Weighted clusters for a compass–Γ-type model on the triangular lattice, Γ = 0.5

Spins 1/2 with Pauli matrices σ = (X, Y, Z) sit on the infinite triangular lattice. Its 2D cell has three sites (A1 to A3), and A3(0,−1) is A3 shifted by (0,−1) cells. Each cell's nine bonds are equivalent, with K = 1: x-bonds A1–A2, A1–A3(0,−1), A2–A3(0,−1); y-bonds A1–A2(−1,0), A1–A3(−1,0), A2–A3; z-bonds A1–A2(−1,1), A1–A3, A2–A3(1,−1).
H = Σ K σᵞᵢσᵞⱼ + Γ Σ (σᵅᵢσᵝⱼ + σᵝᵢσᵅⱼ) counts each bond once, with Γ = 0.5. Here γ is the bond's own axis, and α and β are the other two. Bound the ground-state energy per site, e.

Bounds are rounded outwards (lower ones down, upper ones up). Unless stated otherwise, gaps and percentages come from the printed numbers.

Let k be the mean of ⟨σᵞσᵞ⟩ over the bonds and g that of ⟨σᵅσᵝ + σᵝσᵅ⟩ over the bonds. Then e = 3k + 1.5 g. A symmetry that permutes the bonds' axes permutes X, Y and Z with them, by a rotation that includes time reversal if the permutation is odd. One bond is diagonal in Bell states, with levels −1, −1, 0, 2. Term by term, e ≥ −3 × 1 = −3.0000.

Any state bounds e from above. These repeat a unit along the given cell vectors, perhaps with commuting or disjoint gates on top, so that interval arithmetic can evaluate them on the infinite lattice.
optimized unit | repeated by | e ≤
six unentangled spins | (1,0) (1,−2) | −1.25 + 10⁻⁶
six spins with 18 commuting gates exp(−iθSᶻSᶻ), one a bond, in local axes | (1,0) (1,−2) | −1.2803
one 16-site and one 8-site cluster | (2,0) (2,−4) | −1.2819
one 12-site cluster joined by two 4-site gates | (2,0) (0,2) | −1.2927

For Anderson's cluster bound, spread one cell's total couplings, 9 for k and 4.5 for g, over the matching terms in a cluster, to make an operator W. Averaged over its symmetry copies, ⟨W⟩ = 3e in the ground state, so e ≥ λ/3 for its lowest eigenvalue λ. The weights can be tuned, and other terms added with weights that cancel over equivalent places, since neither changes that average. These are five of 38 clusters tried with tuned weights, each the best trade-off of bound and simplicity in its size range, except IV, picked as a weaker contrast:
I, a triangle with two of its nine neighbours: A1, A2, A3, A1(1,0), A3(0,−1)
II, A1 with its six neighbours: A1, A2, A3, A2(−1,0), A3(−1,0), A3(0,−1), A2(−1,1)
III, a triangle with five of its nine neighbours: A1, A2, A3, A2(−1,1), A1(1,0), A3(0,−1), A1(1,−1), A3(1,−1)
IV, a bond with four of its eight neighbours and two further sites: A1, A2, A3(0,−1), A3, A2(−1,0), A1(1,−1), A1(−1,0), A2(1,−1)
V, a triangle with seven of its nine neighbours: A1, A2, A3(0,−1), A2(−1,0), A3, A1(1,−1), A1(1,0), A3(1,−1), A2(0,−1), A2(−1,1)

The table has certified lower bounds on e, with the number of free weights in brackets. The gap is from a row's best bound to the best trial state's energy, relative to that energy's magnitude, 1.2927.
cluster | sites | bonds | equal weights | tuned weights | added pair terms | added four-site terms | gap | seconds
I | 5 | 7 | −1.6086 | −1.4573 (6) | −1.3648 (34) | −1.3556 (73) | 4.9% | 0.6
II | 7 | 12 | −1.5205 | −1.3729 (4) | −1.3413 (21) | −1.3282 (60) | 2.7% | 5
III | 8 | 14 | −1.4813 | −1.3602 (14) | −1.3325 (112) | not run | 3.1% | 9
IV | 8 | 11 | −1.7952 | −1.4323 (10) | −1.3612 (98) | not run | 5.3% | 8
V | 10 | 18 | −1.5008 | −1.3487 (18) | not run | not run | 4.3% | 7
On II, tuned weights close 65% of the gap from −1.5205, added pair terms 14% and added four-site terms 5.8%. The 7 sites of II beat the 8 of IV by 0.033.

Number the sites of III from 1 to 8. Each row's terms share its weight evenly.
for | terms | equal weight | mean in a ground state of that W | tuned weight
k | 1–2, 2–3 | 9/7 | −0.343 | 1.825
k | 1–3 | 9/14 | 0.243 | 0.649
k | 1–4, 3–4 | 9/7 | −0.447 | 0.916
k | 1–6, 3–5 | 9/7 | −0.387 | 1.548
k | 2–5, 2–6 | 9/7 | 0.027 | 1.663
k | 2–7, 2–8 | 9/7 | −0.271 | 1.418
k | 5–8, 6–7 | 9/7 | −0.734 | 0.296
k | 7–8 | 9/14 | −0.122 | 0.685
g | 1–2, 2–3 | 9/14 | −0.268 | 0.798
g | 1–3 | 9/28 | −0.731 | 0.371
g | 1–4, 3–4 | 9/14 | −0.416 | 0.406
g | 1–6, 3–5 | 9/14 | −0.288 | 0.842
g | 2–5, 2–6 | 9/14 | −0.562 | 0.777
g | 2–7, 2–8 | 9/14 | −0.495 | 0.589
g | 5–8, 6–7 | 9/14 | −0.185 | 0.349
g | 7–8 | 9/28 | −0.294 | 0.368
Equal weights let k be −0.734 on 5–8 but 0.243 on the equivalent 1–3. Tuning gives these two terms the weights 0.15 and 0.65, and both means become −0.233 in a mixture of the tuned W's lowest states. With these rounded weights, interval Cholesky factorization proves W ≥ −4.0805, so e ≥ −1.3602.

That optimum still tells apart operators that the lattice makes equivalent. Added terms equalize the sets (a), (b) and (c) in turn, each the best of up to four tried, using 33 of the 98 further free weights.
set | added terms | mean just before its turn | weight
(a) | X₂X₃, Y₁Y₂ | 0.118 | −0.139
(a) | Z₁Z₂, Z₂Z₃ | 0.205 | 0.079
(a) | X₁X₃, Y₁Y₃ | 0.168 | −0.054
(a) | X₁X₄, Y₃Y₄ | 0.345 | 0.137
(a) | X₃X₄, Y₁Y₄ | 0.179 | 0.01
(a) | X₃X₅, Y₁Y₆ | 0.244 | 0.022
(a) | Z₁Z₆, Z₃Z₅ | 0.234 | 0.131
(a) | X₂X₅, Y₂Y₆ | 0.235 | 0.059
(a) | Z₂Z₆, Z₂Z₅ | 0.222 | −0.061
(a) | X₂X₇, Y₂Y₈ | 0.194 | −0.083
(a) | X₂X₈, Y₂Y₇ | 0.170 | 0.004
(a) | X₆X₇, Y₅Y₈ | 0.065 | −0.083
(a) | Z₅Z₈, Z₆Z₇ | 0.027 | −0.09
(a) | X₇X₈, Y₇Y₈ | 0.274 | 0.068
(b) | Z₂X₃, Y₁Z₂ | −0.139 | 0.019
(b) | Y₁X₃ | −0.103 | 0.089
(b) | X₁Y₄, Y₃X₄ | −0.151 | −0.042
(b) | Z₃X₅, Z₁Y₆ | −0.165 | −0.082
(b) | X₂Z₅, Y₂Z₆ | −0.167 | −0.082
(b) | X₂Y₈, Y₂X₇ | −0.172 | −0.06
(b) | Z₆X₇, Z₅Y₈ | −0.025 | 0.179
(b) | Y₇X₈ | −0.192 | −0.021
(c) | X₁Y₂, X₂Y₃ | 0.150 | 0.049
(c) | Z₁X₂, Y₂Z₃ | 0.122 | −0.115
(c) | X₁Z₃, Z₁Y₃ | 0.142 | 0.032
(c) | X₃Z₄, Y₁Z₄ | 0.143 | 0.04
(c) | Z₁X₄, Z₃Y₄ | 0.064 | −0.082
(c) | X₁Z₆, Y₃Z₅ | 0.081 | −0.11
(c) | X₃Y₅, Y₁X₆ | 0.106 | 0.036
(c) | X₂Y₆, Y₂X₅ | 0.131 | −0.056
(c) | Z₂X₆, Z₂Y₅ | 0.150 | 0.055
(c) | X₂Z₇, Y₂Z₈ | 0.151 | 0.023
(c) | Z₂X₈, Z₂Y₇ | 0.139 | −0.004
(c) | X₅Z₈, Y₆Z₇ | 0.175 | 0.083
(c) | X₆Y₇, Y₅X₈ | 0.183 | 0.093
(c) | X₇Z₈, Z₇Y₈ | 0.081 | −0.044
The 16 earlier weights are now 1.924, 0.676, 1.135, 1.451, 1.721, 1.366, 0.227, 0.5, 0.996, 0.34, 0.532, 0.664, 0.923, 0.728, 0.104, 0.213. With this rounding, W ≥ −4.0127, so e ≥ −1.3376, a gain of 0.0226. With unrounded weights, the three steps bring 61.6%, 20.5% and 17.9% of the gain. The table's −1.3325 comes from a separate certificate, with all 112 free weights tuned to seven decimals.

The best lower bound is the table's entry for II with added four-site terms, whose certificate isn't printed. So −1.3282 ≤ e ≤ −1.2927, which is 0.0427 to 0.0782 below the unentangled state's −1.25. Diagonalizing 12 sites with periods (2,−2) (1,1) gives an uncertified −1.2984.
uncertified mean | optimum of cluster II | best trial state | difference × coefficient in e
k | −0.2236 | −0.2015 | 0.0663
g | −0.4381 | −0.4588 | −0.0311
The last column adds up to 0.0352, which differs from cluster II's gap of 0.0355 owing to rounding.

Retuning cluster III, without added terms, at other values of Γ gives these bounds, beside its uncertified means:
Γ | e ≥ | k | g
−0.1 | −0.9934 | −0.32 | 0.14
0.1 | −0.9946 | −0.32 | −0.14
0.3 | −1.1296 | −0.28 | −0.31
0.7 | −1.6458 | −0.20 | −0.50
0.9 | −1.9580 | −0.17 | −0.54
1.3 | −2.6277 | −0.13 | −0.58
Used as a trial state at another Γ, the original ground state has energy e + (3g)(Γ − 0.5), which can't be below that row's bound. Since e ≤ −1.2927, Γ = 0.9 gives g ≥ (−1.9580 + 1.2927)/1.2 ≥ −0.555 and Γ = 0.3 gives g ≤ (−1.1296 + 1.2927)/(−0.6) ≤ −0.271.